Squares of differential operators for a position-dependent mass

(a) On the line, with p = −i d/dx, let H = (1/2)px²p + p² + 2x⁴ + 3x². Enclose E₀, the infimum of ⟨H⟩.
(b) As in (a), with H = (1/2)px²p + p² + 2x⁴ + 6x².

Bounds are rounded outwards (lower ones down, upper ones up). Gaps and percentages come from the rounded numbers as printed.

(a) H is real, so take ψ real. Products are reduced by parts: ∫fψψ′ = −½∫f′ψ².

The squares
  2‖x²ψ − (1/4)ψ‖² = ⟨2x⁴ − x² + 1/8⟩
  (1/2)‖xψ′‖² = ⟨(1/2)px²p⟩
  ‖ψ′ + 2xψ‖² = ⟨p² + 4x² − 2⟩
add up to ⟨H − 15/8⟩, so E₀ ≥ 15/8 = 1.875.

Mixing xψ′ into the squares does better:
  2‖x²ψ + (1/2)xψ′‖² = ⟨(1/2)px²p + 2x⁴ − 3x²⟩
  ‖ψ′ + (12/5)xψ‖² = ⟨p² + (144/25)x² − 12/5⟩
  (6/25)‖xψ‖² = ⟨(6/25)x²⟩
These add up to ⟨H − 12/5⟩, so E₀ ≥ 12/5 = 2.4.

The state e^(−5x²/4) has ⟨px²p⟩ = 3/4, ⟨p²⟩ = 5/4, ⟨x⁴⟩ = 3/25 and ⟨x²⟩ = 1/5, so E₀ ≤ 3/8 + 5/4 + 6/25 + 3/5 = 493/200 = 2.465.

So 2.400 ≤ E₀ ≤ 2.465, a gap of 2.9% of the height above the least value of H's Weyl symbol (2.21). Numerically (uncertified) E₀ ≈ 2.4589. On the same scale the lower bounds 1.875 and 2.400 miss it by 26% and 2.7%, and the upper by 0.28%.

(b) The squares
  2‖x²ψ − (1/3)ψ‖² = ⟨2x⁴ − (4/3)x² + 2/9⟩
  (1/2)‖xψ′‖² = ⟨(1/2)px²p⟩
  ‖ψ′ + (8/3)xψ‖² = ⟨p² + (64/9)x² − 8/3⟩
  (2/9)‖xψ‖² = ⟨(2/9)x²⟩
add up to ⟨H − 22/9⟩, so E₀ ≥ 22/9 > 2.444.

Mixing xψ′ into the squares does better:
  2‖x²ψ + (1/2)xψ′‖² = ⟨(1/2)px²p + 2x⁴ − 3x²⟩
  ‖ψ′ + 3xψ‖² = ⟨p² + 9x² − 3⟩
These add up to ⟨H − 3⟩, so E₀ ≥ 3.

The state e^(−3x²/2) has ⟨px²p⟩ = 3/4, ⟨p²⟩ = 3/2, ⟨x⁴⟩ = 1/12 and ⟨x²⟩ = 1/6, so E₀ ≤ 3/8 + 3/2 + 1/6 + 1 = 73/24 < 3.042.

So 3.000 ≤ E₀ ≤ 3.042, a gap of 1.5% of the height above the least value of H's Weyl symbol (2.78). Numerically (uncertified) E₀ ≈ 3.0342. On the same scale the lower bounds 2.444 and 3.000 miss it by 21% and 1.2%, and the upper by 0.28%.